Moments of a positive wave function for a sextic potential in three dimensions

(a) A particle in three dimensions has H = −∇² + V with V = 4r⁶ + 4r⁴ − r² (ħ²/2m = 1). E₀ is its lowest energy with angular momentum ℓ = 2. Enclose E₀ by the method of Handy and Bessis, with no trial state.
(b) As in (a), with V = 4r⁶ + 8r⁴ − r².

Bounds are rounded outwards (lower ones down, upper ones up). Gaps and percentages come from the rounded numbers as printed.

(a) Writing ψ = r²Yf(r), with Y a spherical harmonic, makes f a radial function in 7 dimensions, with ∇²f = f″ + 6f′/r and weight r⁶.

The lowest eigenfunction f is positive, so μₙ = (r²ⁿ e^(−r⁴/2 − r²/2), f) are moments of a positive measure; set μ₀ = 1. Moving H onto the test function gives Eμₙ = (H(r²ⁿ e^(−r⁴/2 − r²/2)), f), which fixes each next moment.

Eμ₀ = 7μ₀ + 16μ₁ gives μ₁ = (E − 7)/16. Now μ₁ ≥ 0, that is E ≥ 7.

Eμ₁ = −14μ₀ + 11μ₁ + 24μ₂ gives μ₂ = (E² − 18E + 301)/384. By Cauchy–Schwarz, μ₀μ₂ − μ₁² ≥ 0, that is −E² + 6E + 455 ≥ 0. Its real zeros are near −18.5 and 24.541. It is negative for E ≥ 24.6, so E₀ < 24.6.

Eμ₂ = −36μ₁ + 15μ₂ + 32μ₃ gives μ₃ = (E³ − 33E² + 1435E − 10563)/12288. By Cauchy–Schwarz, μ₁μ₃ − μ₂² ≥ 0, that is −E⁴ + 24E³ + 1294E² − 18480E − 140581 ≥ 0. Its real zeros are near −31.4, −5.66, 18.665 and 42.4. It is negative on [7, 18.6], so E₀ > 18.6.

So 18.6 ≤ E₀ ≤ 24.6, a gap of 28% of the height above the bottom of the well (21.5). Numerically (uncertified) E₀ ≈ 21.45. On the same scale the lower bounds 7.0 and 18.6 miss it by 67% and 13%, and the upper by 15%.

(b) The lowest eigenfunction f is positive, so μₙ = (r²ⁿ e^(−r⁴/2 − r²), f) are moments of a positive measure; set μ₀ = 1. Moving H onto the test function gives Eμₙ = (H(r²ⁿ e^(−r⁴/2 − r²)), f), which fixes each next moment.

Eμ₀ = 14μ₀ + 13μ₁ gives μ₁ = (E − 14)/13. Now μ₁ ≥ 0, that is E ≥ 14.

Eμ₁ = −14μ₀ + 22μ₁ + 21μ₂ gives μ₂ = (E² − 36E + 490)/273. By Cauchy–Schwarz, μ₀μ₂ − μ₁² ≥ 0, that is −4E² + 60E + 1127 ≥ 0. Its real zeros are near −10.9 and 25.885. It is negative for E ≥ 25.9, so E₀ < 25.9.

Eμ₂ = −36μ₁ + 30μ₂ + 29μ₃ gives μ₃ = (E³ − 66E² + 2326E − 25284)/7917. By Cauchy–Schwarz, μ₁μ₃ − μ₂² ≥ 0, that is −4E⁴ + 204E³ + 1123E² − 95844E + 235298 ≥ 0. Its real zeros are near −21.3, 2.57, 23.145 and 46.6. It is negative on [14, 23.1], so E₀ > 23.1.

So 23.10 ≤ E₀ ≤ 25.90, a gap of 12% of the height above the bottom of the well (24.3). Numerically (uncertified) E₀ ≈ 24.241. On the same scale the lower bounds 14.00 and 23.10 miss it by 42% and 4.7%, and the upper by 6.8%.